Covering a molecule with small reduced density matrices: 13 electrons in 9 orbitals of HOCH₂···H···SH with H1 1.80 Å from C and 1.37 Å from S

The reacting complex HOCH₂···H···SH, with H1 1.80 Å from C and 1.37 Å from S, in a straight line. Bond lengths in Å: S–H8 1.33. We keep 13 electrons in 9 atom-centred combinations of ROHF/def2-SVP orbitals of the doublet, and freeze the other 22. They are 1 = sp(O), 2 = sp(S), 3 = sp(S→H8), 4 = s(H8), 5 = s(H1), 6 = sp(S→H1), 7 = p(O), 8 = p(S), 9 = sp(C).

H = Σ h_pq E_pq + ½ Σ (pq|rs)(E_pq E_rs − δ_qr E_ps), where E_pq = a_p†a_q + b_p†b_q, and a and b annihilate up and down electrons. Our bounds are for this finite model, defined by these rounded integrals, with h_pq = h_qp, (pq|rs) = (qp|rs) = (rs|pq) and all others zero. Repulsion integrals under 4 were replaced by their mean field. All energies are in millihartree.
h11 = −4288, h22 = −4151, h33 = −4184, h44 = −3397, h55 = −3884, h66 = −4240, h77 = −4037, h88 = −3899, h99 = −3269, h12 = 3, h13 = 1, h15 = −5, h16 = 2, h17 = 35, h19 = 88, h23 = −186, h24 = −88, h25 = −36, h26 = −269, h27 = 2, h29 = 17, h34 = −367, h35 = −53, h36 = −169, h37 = −1, h39 = 10, h45 = 18, h46 = −63, h49 = −6, h56 = −361, h57 = −7, h59 = −118, h67 = 6, h69 = 41, h79 = 72
(11|11) = 891, (11|22) = 121, (11|33) = 123, (11|44) = 109, (11|55) = 182, (11|66) = 136, (11|77) = 711, (11|88) = 125, (11|99) = 293, (22|22) = 572, (22|33) = 458, (22|44) = 290, (22|55) = 292, (22|66) = 458, (22|77) = 129, (22|88) = 452, (22|99) = 164, (33|33) = 599, (33|44) = 435, (33|55) = 330, (33|66) = 492, (33|77) = 132, (33|88) = 458, (33|99) = 179, (44|44) = 789, (44|55) = 256, (44|66) = 330, (44|77) = 115, (44|88) = 322, (44|99) = 161, (55|55) = 826, (55|66) = 435, (55|77) = 201, (55|88) = 322, (55|99) = 353, (66|66) = 589, (66|77) = 147, (66|88) = 455, (66|99) = 207, (77|77) = 770, (77|88) = 134, (77|99) = 322, (88|88) = 468, (88|99) = 179, (99|99) = 648
(17|17) = 89, (23|23) = 55, (24|24) = 9, (25|25) = 8, (26|26) = 58, (28|28) = 79, (34|34) = 17, (36|36) = 51, (38|38) = 43, (46|46) = 4, (48|48) = 4, (56|56) = 17, (58|58) = 4, (59|59) = 8, (68|68) = 42, (79|79) = 4
(11|17) = 4, (11|23) = −6, (11|25) = −6, (11|26) = 11, (22|17) = −4, (22|23) = −10, (22|24) = 21, (22|25) = 18, (22|26) = −9, (22|34) = −15, (22|35) = 5, (22|36) = −29, (22|45) = −4, (22|46) = 6, (22|56) = −14, (22|59) = −4, (33|23) = 57, (33|25) = 5, (33|34) = 27, (33|36) = 30, (33|45) = −6, (33|59) = −5, (44|23) = 49, (44|24) = −43, (44|26) = −10, (44|34) = 34, (44|36) = 29, (44|45) = −8, (55|15) = −6, (55|17) = −5, (55|23) = −10, (55|25) = −44, (55|26) = 52, (55|36) = 32, (55|45) = −7, (55|56) = 31, (55|59) = −9, (55|69) = −10, (55|79) = 6, (66|17) = −4, (66|23) = 5, (66|24) = 6, (66|25) = −4, (66|26) = 57, (66|36) = 32, (66|45) = −6, (66|56) = 25, (66|59) = −10, (66|69) = −4, (77|17) = −7, (77|19) = −7, (77|23) = −7, (77|25) = −7, (77|26) = 12, (77|35) = −4, (88|23) = 23, (88|24) = 4, (88|26) = 22, (88|36) = 14, (88|45) = −4, (88|59) = −4, (99|23) = −5, (99|25) = −18, (99|26) = 20, (99|35) = −4, (99|36) = 10, (99|59) = −5, (99|69) = 11, (99|79) = 8
(17|79) = −8, (23|24) = −14, (23|25) = 5, (23|26) = −29, (23|34) = 14, (23|36) = 6, (23|46) = −5, (23|56) = −6, (24|26) = 6, (24|34) = −4, (24|36) = −7, (25|26) = −14, (25|36) = −7, (26|34) = −6, (26|35) = −5, (26|36) = 8, (26|56) = 14, (28|38) = 28, (28|68) = 26, (34|36) = 8, (36|56) = 9, (38|68) = 14, (56|59) = −4

We want to raise a lower bound on the energy E of the lowest doublet by treating small clusters of orbitals exactly. Which clusters should they be, and how much does it matter that they agree where they overlap? The variational 2-RDM (two-electron reduced density matrix) lower bound, or bootstrap, is a semidefinite program. Its unknowns are the one- and two-body moments (expectation values), and it minimizes ⟨H⟩ under conditions that the true state meets. The moments that it finds, the minimizer, need not be those of any state. They can be taken real, and averaged over spin rotations and the changes of orbitals' signs that leave H unchanged. For an open shell, averaging over rotations makes the program smaller but the bound weaker. We start with the sum rules ⟨N⟩ = 13, ⟨E_pq N⟩ = 13⟨E_pq⟩ and ⟨S²⟩ = ¾, and with ⟨O†O⟩ ≥ 0 for every O that removes two electrons (the P condition), adds two (Q) or moves one (G). At each step we try several further conditions, and keep the cheapest that gains at least nine tenths as much as the best.

For orbital 1, say, α1 = a1†a1, β1 = b1†b1, α1′ = 1 − α1, n1 = E11, q1 = n1 − 1, S1 is its spin, and s1 projects on single occupation. A configuration lists the number of electrons in each orbital. The upper bound comes from a trial state, here the lowest doublet eigenvector, at −30654.454. Its main configurations, with their weights rounded down, are 221111221 29.9%, 221102221 12.4%, 222011221 11.9%, 220211221 8.6%, 221120221 7.6%, 222002221 4.5%. Numbers are computed in floating point unless they are called proved. Proved bounds are rounded outwards. Unproved energies and gains can be off by 1 in their last digit, as we round them so that they add up. Working uses the printed numbers, an expectation value given without working uses the unrounded moments, and a 0 may be a small number rounded.

Step 1. P, Q and G give −30658.988, which leaves a gap of 4.534. We show a few of the moments, rounded, in units of 10⁻⁴. We mostly pick ones that differ a lot from the trial state's, or that a test below depends on.
moment | meaning | trial state | minimizer
S3·S4 | spin correlation of sp(S→H8) and s(H8) | −4417 | −4451
S3·S6 | spin correlation of sp(S→H8) and sp(S→H1) | 93 | 159
S4·S9 | spin correlation of s(H8) and sp(C) | −16 | 73
S5·S9 | spin correlation of s(H1) and sp(C) | −612 | −811
S6·S9 | spin correlation of sp(S→H1) and sp(C) | 486 | 561
E62 | an electron from sp(S) to sp(S→H1) | 1 | 24
E95 | an electron from s(H1) to sp(C) | 2914 | 3055
Against the trial state, the minimizer changes the terms of H that move no electrons by −2.10. Among the others, it saves most on moving an electron from s(H1) to sp(C) (−4.49).

Erdahl's T1 condition is ⟨O†O + OO†⟩ ≥ 0 for any sum O of products of three annihilators. The three-body terms cancel. T2 is like T1, but for products of a creator followed by two annihilators. The negative eigenvalues of the whole T1 matrix, over spin orbitals, add up to −775 in those units, with most weight on products of the orbitals 569 (16%), 349 (12%), 346 (6%) and 256 (3%). Those of T2 add up to −3768, led by 9†56 (3%), 5†59 (3%), 9†34 (3%) and 6†56 (2%).

To find the numbered tests, we scan thousands of simple inequalities at the minimizer, and pick a few that it breaks, favouring short ones with a large estimated gain.

(1) An odd number of electrons in sp(C) leaves a net spin. With Y = q9 and T = 2 S3 + 2 S4 − S9, Y + 2Tz is odd, so its square is at least 1, and averaging over rotations gives 3Y² + 4T² ≥ 3.
⟨Y²⟩ = ⟨1 − s9⟩ = 10000 − 8597 = 1403
⟨T²⟩ = ⟨3 s3 + 3 s4 + ¾ s9 + 8 S3·S4 − 4 S3·S9 − 4 S4·S9⟩ = 3(5949) + 3(5967) + ¾(8597) + 8(−4451) − 4(10) − 4(73) ≈ 6256
⟨3Y² + 4T² − 3⟩ = 3(1403) + 4(6256) − 30000 = −767, which is impossible. The trial state gives 568.

We can ask that a few orbitals have a positive reduced density matrix, with only the electron numbers and spins that the other orbitals can complete. Its higher moments are new unknowns, shared with any other condition on those orbitals.
A condition's cost is its number of Lagrange multipliers: one for an equation or inequality, and r(r + 1)/2 for each spin block with r rows, which makes 10044 for P, Q and G. Its least eigenvalue is that of its matrix at the current minimizer, in the moments' units, with a row for each distinct product of operators. Its gain is the rise in the bound when we add it and solve again. A density matrix has a row for each allowed state. Higher moments are chosen to make the least eigenvalue as large as possible, even where kept conditions share them.
We rank the small sets of orbitals by an estimate of their gain, and try the leading ones and a few others.
condition | cost | least eigenvalue | gain
density matrix of {1,6,7} | 104 | 0 | 0.000
density matrix of {3,4,6} | 104 | −1.8 | 0.258
density matrix of {3,4,9} | 104 | −4.7 | 0.303
density matrix of {5,6,9} | 104 | −2.6 | 0.342
We keep the density matrix of {5,6,9}, and the gap falls to 4.192.

T2′ extends T2 by letting each of its two squares add its own single annihilators, on any of the same orbitals, to O. Braces limit O to some orbitals. Doublet or quartet limits O to that spin. Three-positivity is ⟨O†O⟩ ≥ 0 for every O with terms of degree one and three, with the three-body moments as new unknowns.
How much of that density matrix was needed? Each of these follows from it, and is tried in its place.
condition | cost | least eigenvalue | gain | part of its gain
T1 on {5,6,9} | 37 | −12 | 0.022 | 6%
quartet T2 on {5,6,9} | 45 | −28 | 0.131 | 38%
density matrices of {5,6}, {5,9} and {6,9} | 45 | −1.1 | 0.061 | 18%
T2′ on {5,6,9} | 606 | −28 | 0.211 | 62%
T1 on {5,6,9} plus T2′ on {5,6,9} | 643 | – | 0.211 | 62%
three-positivity on {5,6,9} | 1094 | −19 | 0.324 | 95%

Step 2.
moment | meaning | trial state | minimizer
S3·S4 | spin correlation of sp(S→H8) and s(H8) | −4417 | −4443
S4·S9 | spin correlation of s(H8) and sp(C) | −16 | 53
S5·S9 | spin correlation of s(H1) and sp(C) | −612 | −745
E63 | an electron from sp(S→H8) to sp(S→H1) | 386 | 422
E95 | an electron from s(H1) to sp(C) | 2914 | 3036

(2) An odd number of electrons in sp(S→H8), s(H8) and sp(C) leaves a net spin. With Y = q3 + q4 − q9 and T = S3 + S4 − S9, Y + 2Tz is odd, so 3Y² + 4T² ≥ 3.
⟨Y²⟩ = ⟨3 − s3 − s4 − s9 + 2 q3q4 − 2 q3q9 − 2 q4q9⟩ = 30000 − 5939 − 5956 − 8581 + 2(−4006) − 2(89) − 2(−76) = 1486
⟨T²⟩ = ⟨¾ s3 + ¾ s4 + ¾ s9 + 2 S3·S4 − 2 S3·S9 − 2 S4·S9⟩ = ¾(5939) + ¾(5956) + ¾(8581) + 2(−4443) − 2(12) − 2(53) = 6341
⟨3Y² + 4T² − 3⟩ = 3(1486) + 4(6341) − 30000 = −178, which is impossible. The trial state gives 399.

(3) This tests the spins and occupations of sp(S→H8), s(H8) and sp(C) with the T1 operators u = a3a4b9, v = a3b4a9 and w = b3a4a9, writing (u,v) for ⟨u†v + vu†⟩.
(u,u) = ⟨α3α4β9 + α3′α4′β9′⟩ = ⟨¼ + ¼ q3q4 + ¼ q3q9 + ¼ q4q9 + ⅓ S3·S4 − ⅓ S3·S9 − ⅓ S4·S9⟩ = 2500 + ¼(−4006) + ¼(89) + ¼(−76) + ⅓(−4443) − ⅓(12) − ⅓(53) ≈ −0.9, which is already impossible
(v,v) = ⟨α3β4α9 + α3′β4′α9′⟩ = ⟨¼ + ¼ q3q4 + ¼ q3q9 + ¼ q4q9 − ⅓ S3·S4 + ⅓ S3·S9 − ⅓ S4·S9⟩ = 2500 + ¼(−4006) + ¼(89) + ¼(−76) − ⅓(−4443) + ⅓(12) − ⅓(53) ≈ 2969
(w,w) = ⟨β3α4α9 + β3′α4′α9′⟩ = ⟨¼ + ¼ q3q4 + ¼ q3q9 + ¼ q4q9 − ⅓ S3·S4 − ⅓ S3·S9 + ⅓ S4·S9⟩ = 2500 + ¼(−4006) + ¼(89) + ¼(−76) − ⅓(−4443) − ⅓(12) + ⅓(53) ≈ 2996
(u,v) = ⟨−a4†b9†b4a9⟩ = ⟨⅔ S4·S9⟩ = ⅔(53) ≈ 35
(u,w) = ⟨−a3†b9†b3a9⟩ = ⟨⅔ S3·S9⟩ = ⅔(12) = 8
(v,w) = ⟨−a3†b4†b3a4⟩ = ⟨⅔ S3·S4⟩ = ⅔(−4443) = −2962
For O = 2u − v − w, (O,O) = 4(−0.9) + 2969 + 2996 − 4(35) − 4(8) + 2(−2962) ≈ −135, which is impossible. The trial state gives 89.

condition | cost | least eigenvalue | gain
density matrix of {3,4,5} | 104 | −0.20 | 0.034
density matrix of {3,4,6} | 104 | −1.7 | 0.241
density matrix of {3,4,9} | 104 | −3.5 | 0.263
density matrix of {4,7,8} | 104 | 0 | 0.000
We keep the density matrix of {3,4,9}, and the gap falls to 3.929.

Step 3.
moment | meaning | trial state | minimizer
S3·S6 | spin correlation of sp(S→H8) and sp(S→H1) | 93 | 175
S4·S6 | spin correlation of s(H8) and sp(S→H1) | −104 | −168
S5·S9 | spin correlation of s(H1) and sp(C) | −612 | −756
E63 | an electron from sp(S→H8) to sp(S→H1) | 386 | 422
E95 | an electron from s(H1) to sp(C) | 2914 | 3034

The negative eigenvalues of T1 add up to −509, led by 569 (13%), 346 (8%), 349 (5%) and 345 (5%). Those of T2 add up to −2903, led by 6†56 (2%), 5†56 (2%), 5†59 (2%) and 9†56 (2%).

An independent density matrix keeps its higher moments to itself, which matters only if it has two or more orbitals in common with another.
condition | cost | least eigenvalue | gain if independent | gain
density matrix of {2,6,9} | 104 | −0.83 | 0.038 | 0.039
density matrix of {3,4,5} | 104 | −0.15 | 0.003 | 0.007
density matrix of {3,4,6} | 104 | −1.7 | 0.219 | 0.227
density matrix of {3,5,9} | 104 | 0.12 | 0.000 | 0.000
density matrix of {6,8,9} | 104 | −0.49 | 0.024 | 0.024
We keep the density matrix of {3,4,6}, and the gap falls to 3.702.

In one more step we solve with 6 conditions, but the one that we would keep narrows the gap by only 1%. We stop without it.

These three additions cost 312. Leaving out each addition in turn would lose 0.297, 0.249 and 0.227. For comparison, P, Q and G would leave 2.017 with all of T1 at a cost of 32490, or 0.067 with all of T2′ at a cost of 332028.

For the member of the multiplet with Sz = S, which S₊ annihilates, instead of the average over rotations, P, Q and G alone would cost 29151 and leave an energy gap of 1.815.

For the conditions that we kept, the Lagrange multipliers write H as a constant plus terms with nonnegative expectation values (a sum-of-squares certificate, too long to print). Rounding them and the trial state, checking in exact arithmetic and rounding the result outwards proves −30658.157 ≤ E ≤ −30654.454.
Evaluating the certificate in the trial state shows where the remaining gap is, rounded so as to add up: 0.341 in P, 0.824 in Q, 2.127 in G, 0.199 in the density matrix of {5,6,9}, 0.072 in the density matrix of {3,4,9} and 0.139 in the density matrix of {3,4,6}.